Cutting a 12-site piece of the triangular lattice into fragments: lower bounds in the attractive Hubbard model

The sites, with one orbital each, lie on a triangular grid:

   1
 2   3   4
       5   6   7   8
             9  10  11
                  12

The 19 nearest-neighbour bonds are 1–2–…–8, 9–10–11–12, 1–3, 3–5, 4–6, 6–9, 7–9, 7–10, 8–10, 8–11 and 10–12. The Hamiltonian is H = −t Σ hᵢⱼ + Σ εᵢnᵢ + U Σ nᵢ↑nᵢ↓, where hᵢⱼ = Σσ (c†ᵢσ cⱼσ + h.c.) hops along a bond. Here t = −1 and U = −4, so energies are in units of |t|. The site energy εᵢ is 3 on site 7, and 0 elsewhere.

We bound E₀, the lowest energy of this finite lattice model with 14 electrons, using interacting pieces of at most six sites.

Bounds are rounded outwards (lower ones down, upper ones up). Gaps and percentages come from the printed numbers.

From above, the best determinant found gives −34.930 and a Lanczos vector of spin 0 over 627,264 determinants gives E₀ ≤ −36.560, with a hopping energy of −14.1. For a lower bound, put xᵢ = nᵢ − 1 and qᵢ = xᵢ²/2. Since Σxᵢ = 2, the on-site terms equal −4Σqᵢ + 3x₇ − 1, and any multiple μ(Σxᵢ − 2) can be subtracted. If H is cut into pieces, E₀ is at least the sum of their lowest eigenvalues, each taken over all electron numbers N and spins S (Anderson's bound).

Start with the stars (a site and its neighbours). A piece that lies inside a larger one is dropped. Each term is shared equally among those of the five pieces that contain it. Here μ = 0, which leaves a constant of −1.

piece | how many | N, S | energy ≥
h₁₂ + h₁₃ + h₂₃ + (1/2)(h₃₄ + h₃₅) + (1/3)h₄₅ − 4(q₁ + q₂) − 2q₃ − (4/3)(q₄ + q₅) | 1 | 6, 0 | −9.1695
(1/2)(h₃₄ + h₃₅ + h₄₆ + h₅₆) + (1/3)h₄₅ − 2q₃ − (4/3)(q₄ + q₅ + q₆) | 1 | 6, 0 | −4.4356
(1/3)(h₄₅ + h₇₉) + (1/2)(h₄₆ + h₅₆ + h₆₇ + h₆₉) − (4/3)(q₄ + q₅ + q₆ + q₇ + q₉) + x₇ | 1 | 6, 0 | −5.7437
(1/2)(h₆₇ + h₆₉ + h₇₈ + h₇,₁₀ + h₈,₁₀ + h₉,₁₀) + (1/3)h₇₉ − (4/3)(q₆ + q₇ + q₉) − 2(q₈ + q₁₀) + x₇ | 1 | 4, 0 | −6.2447
(1/2)(h₇₈ + h₇,₁₀ + h₈,₁₀ + h₉,₁₀) + (1/3)h₇₉ + h₈,₁₁ + h₁₀,₁₁ + h₁₀,₁₂ + h₁₁,₁₂ − (4/3)(q₇ + q₉) − 2(q₈ + q₁₀) − 4(q₁₁ + q₁₂) + x₇ | 1 | 6, 0 | −11.5362

So E₀ ≥ −1 − 9.1695 − 4.4356 − 5.7437 − 6.2447 − 11.5362 = −38.1297. The pieces' ground states disagree: ⟨h₆₉⟩ is −1.34 in {6, 7, 8, 9, 10} but −0.54 in {4, 5, 6, 7, 9} (the symmetry-averaged trial state has −0.85), and ⟨q₉⟩ is 0.376 in {6, 7, 8, 9, 10} but 0.453 in {4, 5, 6, 7, 9} (the trial state has 0.423). Moving a little of a term to the piece where it contributes the higher energy raises the sum.

The next table tunes the shares, then adds a free-electron piece that spans the whole graph (its minimum is −Σ|one-electron levels|), and then lets overlapping pieces trade terms Sᵢ·Sⱼ, xᵢxⱼ and longer hops that cancel in the sum. Each entry has its own tuned μ.

pieces | how many | sites in each | equal | tuned | free piece | trades | gap/hopping energy | seconds
bonds | 19 | 2 | −51.38 | −49.53 | −41.24 | −41.24 | 33% | 2.2
stars | 5 | 4–6 | −38.13 | −37.16 | −37.16 | −37.07 | 3.6% | 5.0
connected triples | 30 | 3 | −44.80 | −41.04 | −39.56 | −39.17 | 19% | 6.0
triangles | 8 | 3 | −42.40 | −41.63 | −39.69 | −39.67 | 22% | 1.1
connected sets of four | 44 | 4 | −42.82 | −37.87 | −37.84 | −37.66 | 7.8% | 28
fused triangles (joined in pairs where they share a bond) | 6 | 3–4 | −39.22 | −38.36 | −38.17 | −38.11 | 11% | 1.1

For the stars, the three steps remove 62%, 0% and 6% of the equal shares' gap.

Here is a whole certificate on the stars, with the shares from the column “tuned” rounded. Here μ = 0.03, which leaves a constant of −0.94. A piece's slack is its mean in the trial state less its bound.

piece | copies | N, S | energy ≥ | slack
h₁₂ + h₁₃ + h₂₃ + 0.53(h₃₄ + h₃₅) − 0.07h₄₅ − 4(q₁ + q₂) − 4.2q₃ − 0.03(x₁ + x₂ + x₃) − 0.07(x₄ + x₅) | 1 | tie, 4 to 6 electrons | −8.439 | 0.048
0.47(h₃₄ + h₃₅) + 1.03h₄₅ + 0.67(h₄₆ + h₅₆) + 0.2q₃ − 3.79(q₄ + q₅) − 1.24q₆ + 0.07(x₄ + x₅) + 0.08x₆ | 1 | 4, 0 | −6.278 | 0.162
0.04h₄₅ + 0.33(h₄₆ + h₅₆) + 0.15h₆₇ + 0.45h₆₉ + 0.03h₇₉ − 0.21(q₄ + q₅) − 2.33q₆ + 0.05q₇ − 0.82q₉ − 0.03(x₄ + x₅) − 0.1x₆ + 0.03x₇ + 0.01x₉ | 1 | 4, 0 | −2.584 | 0.122
0.85h₆₇ + 0.55h₆₉ + 0.72h₇₈ + 0.96h₇₉ + 0.74h₇,₁₀ + 0.23h₈,₁₀ + 0.48h₉,₁₀ − 0.43q₆ − 4.48q₇ − 0.78q₈ − 3.22q₉ + 0.15q₁₀ − 0.01x₆ + 2.64x₇ − 0.03x₈ + 0.05x₉ − 0.07x₁₀ | 1 | 4, 0 | −8.276 | 0.223
0.28h₇₈ + 0.01h₇₉ + 0.26h₇,₁₀ + 0.77h₈,₁₀ + h₈,₁₁ + h₁₀,₁₁ + h₁₀,₁₂ + h₁₁,₁₂ + 0.52h₉,₁₀ + 0.43q₇ − 3.22q₈ + 0.04q₉ − 4.15q₁₀ − 4(q₁₁ + q₁₂) + 0.3x₇ − 0.09x₉ + 0.04x₁₀ − 0.03(x₁₁ + x₁₂) | 1 | 8, 0 | −10.656 | 0.058

So E₀ ≥ −0.94 − 8.439 − 6.278 − 2.584 − 8.276 − 10.656 = −37.173. The slacks add up to 0.613, which is this certificate's gap, and 36% of that lies in the piece on {6, 7, 8, 9, 10}. The best entry in the table of all the cuts gives −37.07 ≤ E₀ ≤ −36.560.